The first gap of a non-separable two-dimensional optical lattice, without searching the zone

An atom in the infinite continuum has H = −(∂x² + 1.5∂y²) + V, of period 2π in each coordinate, with

V = −2 C₁ − 2 C₂ − 3 C₃ − C₄ + 3 C₅
C₁ = cos x
C₂ = cos y
C₃ = cos 2x
C₄ = cos 2y
C₅ = cos 2x cos y

All quantities are dimensionless, and Eₙ(k) is the nth Bloch level. Bound Δ = min E₂(k) − max E₁(k).

Bounds are rounded outwards (lower ones down, upper ones up). Percentages and bounds on Δ come from the printed numbers.

First compare with separable potentials. For factors in [−1, 1], a product falls short of 1 by at most the sum of their shortfalls, and is at most the mean of their squares. Both bounds are exact at the origin:

−1 + cos 2x + cos y ≤ C₅ ≤ 1/2 + (1/4) cos 4x + (1/4) cos 2y
V ≥ V₋ = −3 − 2 cos x + cos y − cos 2y
V ≤ V₊ = 1.5 − 2 cos x − 3 cos 2x + 0.75 cos 4x − 2 cos y − 0.25 cos 2y

Their bands are sums of one-dimensional bands, whose edges are periodic or antiperiodic levels. Leaving out the constants:

axis | V₋: band 1 starts above | V₋: band 2 starts above | V₊: band 1 ends below
x | −1.071 | 0.579 | −2.488
y | −0.487 | 0.845 | −0.933

So E₁ ≤ 1.5 − 2.488 − 0.933 = −1.921 and, exciting along y, E₂ ≥ −3 − 1.071 + 0.845 = −3.226. These bounds overlap, so they don't decide whether there is a gap.

Next put walls at x, y = ±π. Every Bloch state is allowed by free (Neumann) walls, and every state within hard (Dirichlet) walls obeys any Bloch condition. So at all k, E₂ is at least the second free level N₂, and E₁ at most the first hard level D₁. The box's states separate by parity. Term by term V ≥ −(2×1 + 2×1 + 3×1 + 1×1 + 3×1) = −11, and subdividing the cell proves V ≥ v = −7.01.

The factor cosⁿ(x/2) vanishes on the walls, and has ⟨−∂x²⟩ = n²/(8n − 4) and ⟨cos hx⟩ = n!²/[(n − h)!(n + h)!]. The product with n = 5 and 3 has kinetic energy 25/36 + 27/40, and ⟨C₁⟩ = 5/6, ⟨C₂⟩ = 3/4, ⟨C₃⟩ = 10/21, ⟨C₄⟩ = 3/10 and ⟨C₅⟩ = 5/14. So D₁ ≤ −2.454.

N₂ is the least of the second all-even free level and the other parities' lowest ones.

In large bases of sines and cosines, Ritz's method and a Schur complement, with V ≥ −7.01 on the omitted functions, give:

walls | first function | its energy | lowest level | second level
free | 1 | 0 | [−2.825, −2.824] | [−1.805, −1.804]
free | sin(y/2) | 1.375 | [−2.35419, −2.35418] | –
free | sin(x/2) | 1.25 | [−0.439, −0.438] | –
free | sin(x/2) sin(y/2) | 2.625 | [1.235, 1.236] | –
hard | cos(x/2) cos(y/2) | −1.375 | [−2.58679, −2.58678] | –

So N₂ ≥ −2.35419, from the sin(y/2) level, D₁ ≤ −2.58678, and Δ ≥ 0.23259. Conversely, E₂ ≤ −2.35418 at k = (0, 1/2) and E₁ ≥ −2.58679 at (1/2, 1/2), so Δ ≤ 0.23261. Reflected in the walls, a box's states are Bloch states, and here the walls lose nothing within the precision. Smaller bases, with at least one function for each level, fall short of that upper bound on Δ as follows.

kinetic energy up to | free functions | N₂ ≥ | D₁ ≤ | Δ ≥ | relative shortfall | time
1 | 5 | −6.11 | −1.37 | −4.74 | 2138% | 30 ms
2.5 | 10 | −5.07 | −1.37 | −3.70 | 1691% | 73 ms
5 | 17 | −3.18 | −2.41 | −0.77 | 431% | 33 ms
10 | 33 | −2.433 | −2.569 | 0.136 | 42% | 33 ms
20 | 60 | −2.3578 | −2.5854 | 0.2276 | 2.2% | 26 ms
40 | 117 | −2.35420 | −2.58677 | 0.23257 | 0.017% | 53 ms

Moving one pair of walls to 0 and 2π gives N₂ ≥ −2.824 and D₁ ≤ −0.423 for x; N₂ ≥ −2.59 and D₁ ≤ −2.354 for y. Each of these fails to separate the bands.